Two qubits with antisymmetric exchange, and one mode with transverse coupling

With Pauli matrices X, Y, Z and an untruncated oscillator a, in units of a's quantum,
H = −0.25(X₁Z₂ − Z₁X₂) + a†a + 0.6X₁(a + a†).
Bound the ground energy E from below, by sums of squares and by constraints on the ground state's moments.

Bounds are rounded outwards (lower ones down, upper ones up). Gaps and percentages come from the printed numbers, unless stated otherwise.

H is real and commutes with X₁Z₂ and Y₁Y₂(−1)^(a†a). A Ritz state with up to 8 quanta gives E ≤ −0.75930089, which is S ≈ 0.259 below the uncoupled level at −0.500. Dropping the square A†A with A = 0.6X₁ + a leaves −0.36 − 0.25(X₁Z₂ − Z₁X₂), so E ≥ −0.8600, a gap of 0.39 S.

Any other squares A†A may be dropped too, if what remains acts on the qubits alone. Letting A combine a, a† and qubit operators of the same symmetry gives −0.7789, closing 81% of that gap. Further terms in A, the best pair first, with the runners-up in brackets:
Y₁Y₂a and Y₁Y₂a†: −0.7618, 98% closed (in their place, the pair with Z₁X₂a would reach about −0.7618 and that with X₁Z₂a −0.7789).

Pruned and rounded, such a certificate is H = R + Σ Qᵢⱼvᵢ†vⱼ, with Q positive semidefinite and given by its lower triangle:
v = (X₁, iZ₁Y₂, a, a†, Y₁Y₂a, Y₁Y₂a†),
Q = [0.24; 0.141, 0.24; 0.261, 0.039, 0.483; 0.039, 0.039, 0, 0.017; −0.039, −0.261, 0.016, 0, 0.483; −0.039, −0.039, 0, −0.016, 0, 0.017].
Expanding reproduces H's terms with oscillators, here up to adjoints:
X₁a: 0.261 + 0.039 + 0.261 + 0.039 = 0.6
a†a: 0.483 + 0.017 + 0.483 + 0.017 = 1
iZ₁Y₂a: −0.039 + 0.039 − 0.039 + 0.039 = 0
Y₁Y₂a†a: 2·0.016 − 2·0.016 = 0
What remains is R = −0.514 − 0.25(X₁Z₂ + Y₁Y₂ − Z₁X₂), whose lowest eigenvalue gives E ≥ −0.764. This short version closes 95% of the first gap.

Allowing every A that is linear in the oscillator is the same as minimizing ⟨H⟩ over moments of degree 2 with all ⟨A†A⟩ ≥ 0, and gives −0.7618. An eigenstate also has ⟨[H, O]⟩ = 0, which that optimum violates. Of the most violated cases, these four gain most, with shares from unrounded bounds:
[H, Z₂a] = −0.6X₁Z₂ − Z₂a − 0.5iZ₁Y₂a has the mean 0.013. Imposed alone, it closes 5.8% of what is left.
[H, X₁a] = −0.6 − X₁a + 0.5iY₁X₂a has the mean 0.013. Imposed alone, it closes 5.8% of what is left.
[H, iZ₁Y₂a] = 0.6Y₁Y₂ − 0.5Z₂a − iZ₁Y₂a + 1.2(Y₁Y₂a² + Y₁Y₂a†a) has the mean −0.013. Imposed alone, it closes 1.1% of what is left.
[H, iY₁X₂a] = −0.6Z₁X₂ + 0.5X₁a − iY₁X₂a − 1.2(Z₁X₂a² + Z₁X₂a†a) has the mean 0.013. Imposed alone, it closes 1.1% of what is left.
A ground state has ⟨O†[H, O]⟩ ≥ 0 as well, since O cannot lower its energy. One case limits the fourth moment:
O = a²: ⟨1.2X₁a†²a + 2a†²a²⟩ ≤ 0.

In the table O runs over the products whose commutator fits the degree, and ⟨Oᵢ†[H, Oⱼ]⟩ is a positive matrix.
constraints | moments | lower bound | gap/S | time
degree 2: squares | 15 | −0.7618 | 0.0096 | 8 ms
and [H, O] | 15 | −0.7613 | 0.0077 | 10 ms
and O†[H, O] | 15 | −0.7613 | 0.0077 | 30 ms
degree 4: squares alone | 35 | −0.7618 | 0.0096 | 30 ms
and O†[H, O] for O = a² | 35 | −0.759323 | 8.5e-5 | 30 ms
and [H, O] | 35 | −0.759319 | 7.0e-5 | 30 ms
and O†[H, O] | 35 | −0.75930098* | 3.5e-7 | 60 ms
*Proved, but the solver was too inaccurate to tell whether these constraints give more.
Squares of degree 4 alone gain nothing, as their quartic terms cannot cancel. The solver's residuals are bounded with the ground state's ‖aᵏψ‖ ≤ 0.6ᵏ, which follows from taking those powers for O. Maximizing ⟨H⟩ under the last row's constraints gives E ≤ −0.7593008 with no trial state.

With ⟨H⟩ held below the Ritz bound, the sixth row encloses these moments of the equal mixture of ground states:
moment | first row's optimum (uncertified) | proved
⟨X₁Z₂⟩ | 1.000 | [0.9999, 1.0000]
⟨Z₁X₂⟩ | −0.690 | [−0.6900, −0.6898]
⟨X₁a⟩ | −0.475 | [−0.4640, −0.4638]
⟨a²⟩ | 0.285 | [0.2783, 0.2784]
⟨a†a⟩ | 0.231 | [0.2198, 0.2199]